Two-electron density-matrix bounds for doublet MgAl, (5e, 8o)

The bond length is set to 2.90 Å. H is the Coulomb Hamiltonian of 5 electrons in the 8 natural orbitals of a ²B₁ CASSCF/def2-SVP solution, with 10 inner orbitals (6 a₁, 2 b₁, 2 b₂) kept full. This finite model is defined by its integrals in double precision, and its lower bounds say nothing about the continuum.

Orbitals (C2v labels; main atomic weights):
1 (a₁): σ; Al 3s 76%, Mg 3s 20%
2 (a₁): nonbonding σ; Mg 3s 60%, Al 3s 21%
3 (b₁): Al 3pπ
4 (a₁): σ; Al 3p 58%, Mg 3p 27%
5 (b₂): π; Al 3p 76%, Mg 3p 20%
6 (b₁): Mg 3pπ
7 (b₂): π*; Mg 3p 75%, Al 3p 20%
8 (a₁): σ*; Mg 3p 51%, Al 3p 17%, non-valence 26%

The determinant Φ with occupations |22100000⟩ and unpaired spins up lies at −441.3162 hartree. E is H's lowest doublet eigenvalue, in millihartree (mEh) from there, and −E will be called the correlation energy. How closely does each positivity condition bound E, and what does it forbid?

Energy bounds are rounded outwards (lower ones down, upper ones up). The gaps and percentages that follow come from the printed numbers, and are rounded down where marked ≥.

⟨H⟩ is linear in the one- and two-electron density matrices (the moments), so its minimum under conditions that every state obeys is a lower bound, here certified in interval arithmetic. The minimizing moments are called the optimum. With annihilators a, occupations n = a†a and their total N, ⟨B†B⟩ ≥ 0 for any linear combination B of monomials aa (D), a†a† (Q) or a†a (G). For aaa (T1) or a†aa (T2), the three-electron terms cancel in ⟨B†B + BB†⟩ ≥ 0. With S_z = S = 1/2, the sum rules are ⟨X(N↑ − 3)⟩ = ⟨X(N↓ − 2)⟩ = ⟨XS₊⟩ = 0 for X = 1 or a†a. They fix 3 ↑↑, 6 ↑↓ and 1 ↓↓ electron pairs, and 10, 30 and 15 hole pairs. The 876 distinct moments fill blocks of these sizes.
operators | A₁ | A₂ | B₁ | B₂
D, Q, ΔS_z = 0 | 24 | 8 | 16 | 16
D, Q, ΔS_z = ±1 | 8 | 4 | 8 | 8
G, ΔS_z = 0 | 48 | 16 | 32 | 32
G, ΔS_z = ±1 | 24 | 8 | 16 | 16
T1, ΔS_z = ±1/2 | 64 | 48 | 56 | 56
T1, ΔS_z = ±3/2 | 12 | 16 | 14 | 14
T2, ΔS_z = ±1/2 | 224 | 144 | 184 | 184
T2, ΔS_z = ±3/2 | 64 | 48 | 56 | 56

H couples Φ by V = 63 mEh to a function with occupations |20120000⟩ that lies Δ = 236 above it, so those two alone reach about Δ/2 − √(V² + Δ²/4) = −16. Full CI (252 ²B₁ functions) gives a state Ψ with the leading weights |22100000⟩ 0.865, |20120000⟩ 0.043, |11101010⟩ 0.014, |21010100⟩ 0.011, |11110001⟩ 0.0091, |02102000⟩ 0.0082 and occupations 1.929, 1.817, 0.991, 0.122, 0.050, 0.036, 0.034, 0.021. Ψ proves E ≤ −61.155 and is numerically exact, so a lower bound's gap to that is its own slack. Among cheaper upper bounds, CISD (60 functions) gives −57.5, CISDT (154 functions) gives −58.9 and CISDTQ (233 functions) gives −61.129, with excitations counted by orbital occupations.

In the ladder, Pauli caps each spin orbital at one electron. An eigenvalue is the least value of a condition's mean square over B with coefficients of norm 1, and the last column has those below −10⁻⁵ of the next two conditions, at each optimum.
conditions | E ≥ | gap | gap over −E | seconds | eigenvalues
D | −675 | 613.845 | 1004% | 0.4 | Q −1.4, G −3.7
D+Pauli | −527 | 465.845 | 762% | 0.3 | Q −0.92, G −2.4
DQ | −275 | 213.845 | 350% | 0.4 | G −0.77, T1 −0.31
DG | −75.61 | 14.455 | 24% | 0.5 | Q −0.036, T1 −0.042
DQG | −73.17 | 12.015 | 20% | 0.5 | T1 −0.020, T2 −0.037
DQG+T1 | −70.59 | 9.435 | 15% | 1 | T2 −0.018
DQG+T2 | −61.683 | 0.528 | 0.86% | 6.6 | –
DQG+T1+T2 | −61.683 | 0.528 | 0.86% | 8.3 | –

D alone lets orbital 2 [nonbonding σ] hold 2.41 electrons, and Pauli closes 24% of the D gap.

The D+Pauli optimum violates Q, for example on orbitals 1 [σ] and 2 [nonbonding σ]. Take B₁ = a†₂↑a†₂↓ and B₂ = a†₁↑a†₁↓.
rounded mean of | Ψ | D+Pauli
B₁†B₁ = (1−n₂↑)(1−n₂↓) = 1 − n₂↑ − n₂↓ + n₂↑n₂↓ | 0.067 | 0.215
B₂†B₂ = (1−n₁↑)(1−n₁↓) = 1 − n₁↑ − n₁↓ + n₁↑n₁↓ | 0.018 | 0.195
B₁†B₂ = a₂↓a₂↑a†₁↑a†₁↓ = a†₁↑a†₁↓a₂↓a₂↑ | 0.021 | −1.063
In the last column the cross term's size exceeds the Cauchy–Schwarz limit √(0.215×0.195) = 0.205. For B = B₁ + B₂, ⟨B†B⟩ = 0.215 + 0.195 − 2×1.063 = −1.716, against 0.127 in Ψ. In all, Q closes 54% of the D+Pauli gap. Imposing this 2×2 block alone gives E ≥ −474, or 21% of the gain from Q. All of Q on these 2 orbitals gives E ≥ −433, or 37% of that gain.

The DQ optimum violates G, for example on orbitals 1 [σ] and 2 [nonbonding σ]. For B = a†₁↑a₂↑, B†B = (1−n₁↑)n₂↑ = n₂↑ − n₁↑n₂↑ has the mean 0.028 in Ψ, but −0.408 in that optimum. In all, G closes 94% of the DQ gap. Imposing this inequality alone gives E ≥ −270, or 2.5% of the gain from G. All of G on these 2 orbitals gives E ≥ −266, or 4.5% of that gain.

The DG optimum violates Q, for example on orbitals 1 [σ], 2 [nonbonding σ], 4 [σ] and 5 [π]. Take B₁ = a†₅↑a†₅↓, B₂ = a†₄↑a†₄↓, B₃ = a†₂↑a†₂↓ and B₄ = a†₁↑a†₁↓.
rounded mean of | Ψ | DG
B₁†B₁ = (1−n₅↑)(1−n₅↓) = 1 − n₅↑ − n₅↓ + n₅↑n₅↓ | 0.966 | 0.934
B₂†B₂ = (1−n₄↑)(1−n₄↓) = 1 − n₄↑ − n₄↓ + n₄↑n₄↓ | 0.926 | 0.874
B₃†B₃ = (1−n₂↑)(1−n₂↓) = 1 − n₂↑ − n₂↓ + n₂↑n₂↓ | 0.067 | 0.071
B₄†B₄ = (1−n₁↑)(1−n₁↓) = 1 − n₁↑ − n₁↓ + n₁↑n₁↓ | 0.018 | 0.032
B₁†B₂ = a₅↓a₅↑a†₄↑a†₄↓ = a†₄↑a†₄↓a₅↓a₅↑ | 0.020 | 0.030
B₁†B₃ = a₅↓a₅↑a†₂↑a†₂↓ = a†₂↑a†₂↓a₅↓a₅↑ | −0.072 | −0.068
B₁†B₄ = a₅↓a₅↑a†₁↑a†₁↓ = a†₁↑a†₁↓a₅↓a₅↑ | −0.094 | −0.134
B₂†B₃ = a₄↓a₄↑a†₂↑a†₂↓ = a†₂↑a†₂↓a₄↓a₄↑ | −0.196 | −0.212
B₂†B₄ = a₄↓a₄↑a†₁↑a†₁↓ = a†₁↑a†₁↓a₄↓a₄↑ | −0.054 | −0.105
B₃†B₄ = a₂↓a₂↑a†₁↑a†₁↓ = a†₁↑a†₁↓a₂↓a₂↑ | 0.021 | 0.008
For B = B₁ + B₂ + 3B₃ + 4B₄, the last column gives ⟨B†B⟩ = 0.934 + 0.874 + 9×0.071 + 16×0.032 + 2×0.030 − 6×0.068 − 8×0.134 − 6×0.212 − 8×0.105 + 24×0.008 = −0.381, against 0.535 in Ψ. In all, Q closes 17% of the DG gap. Imposing this 4×4 block alone gives E ≥ −75.38, or 9.4% of the gain from Q. All of Q on these 4 orbitals gives E ≥ −75.20, or 17% of that gain.

The DQG optimum violates T1, for example on orbitals 2 [nonbonding σ], 3 [Al 3pπ], 4 [σ], 5 [π] and 6 [Mg 3pπ]. Take B₁ = a₆↑a₅↑a₂↑ and B₂ = a₅↑a₄↑a₃↑ (braces are anticommutators).
rounded mean of | Ψ | DQG
{B₁†, B₁} = n₂↑n₅↑n₆↑ + (1−n₂↑)(1−n₅↑)(1−n₆↑) = 1 − n₂↑ − n₅↑ − n₆↑ + n₂↑n₅↑ + n₂↑n₆↑ + n₅↑n₆↑ | 0.0624 | 0.0669
{B₂†, B₂} = n₃↑n₄↑n₅↑ + (1−n₃↑)(1−n₄↑)(1−n₅↑) | 0.0128 | 0.0041
{B₁†, B₂} = −[n₅↑ + (1−n₅↑)]a†₂↑a†₆↑a₄↑a₃↑ = −a†₂↑a†₆↑a₄↑a₃↑ | 0.0162 | 0.0190
In the last column the cross term's size exceeds the Cauchy–Schwarz limit √(0.0669×0.0041) = 0.0166. For B = B₁ − 3B₂, ⟨B†B + BB†⟩ = 0.0669 + 9×0.0041 − 6×0.0190 = −0.0102, against 0.0804 in Ψ. In all, T1 closes 21% of the DQG gap. Imposing this 2×2 block alone gains next to nothing. All of T1 on these 5 orbitals gains next to nothing.

The DQG optimum violates T2, for example on orbitals 1 [σ] and 2 [nonbonding σ]. For B = a†₁↓a₂↑a₁↑, {B†, B} = n₁↑(1−n₁↓)n₂↑ + (1−n₁↑)n₁↓(1−n₂↑) = n₁↓ − n₁↑n₁↓ + n₁↑n₂↑ − n₁↓n₂↑ has the mean 0.006 in Ψ, but −0.008 in that optimum. In all, T2 closes 96% of the DQG gap. Imposing this inequality alone gives E ≥ −73.10, or 0.6% of the gain from T2. All of T2 on these 2 orbitals gives E ≥ −73.10, or 0.6% of that gain.

T2 closes 94% of the DQG+T1 gap. Its eigenvalue −0.018 at that optimum belongs to B = 0.64 a†₁↓a₂↓a₂↑ + 0.24 n₁↓a₂↑ + 0.20 a†₁↓a₂↓a₁↑ − 0.19 n₃↑a₁↑ − 0.15 n₅↓a₁↑ + …

The optima's moments, here and above, are uncertified. In this selection, n with no arrow counts both spins, and S is an orbital's spin.
rounded mean of | Ψ | DQG+T1+T2 | DQG+T1 | DQG | DQ
n₁ | 1.929 | 1.926 | 1.908 | 1.900 | 1.522
n₂ | 1.817 | 1.813 | 1.782 | 1.783 | 1.315
n₃ | 0.991 | 0.986 | 0.942 | 0.926 | 0.514
n₄ | 0.122 | 0.126 | 0.170 | 0.185 | 0.380
n₅ | 0.050 | 0.053 | 0.081 | 0.081 | 0.483
n₆ | 0.036 | 0.039 | 0.048 | 0.054 | 0.298
n₇ | 0.034 | 0.035 | 0.040 | 0.041 | 0.347
n₈ | 0.021 | 0.022 | 0.028 | 0.029 | 0.141
a†₄↑a†₄↓a₂↓a₂↑ | −0.196 | −0.196 | −0.204 | −0.212 | −0.056
a†₅↑a†₅↓a₁↓a₁↑ | −0.094 | −0.096 | −0.119 | −0.126 | −0.415
a†₇↑a†₇↓a₂↓a₂↑ | −0.078 | −0.078 | −0.086 | −0.083 | −0.259
S₁·S₂ | −0.019 | −0.019 | −0.016 | −0.012 | 0.129
S₅·S₇ | −0.013 | −0.013 | −0.014 | −0.016 | 0.105

So −61.683 ≤ E ≤ −61.155. CISD provably holds at least 57.5/73.17 ≥ 78.5% of the correlation energy by DQG, and 57.5/61.683 ≥ 93.2% by DQG+T1+T2.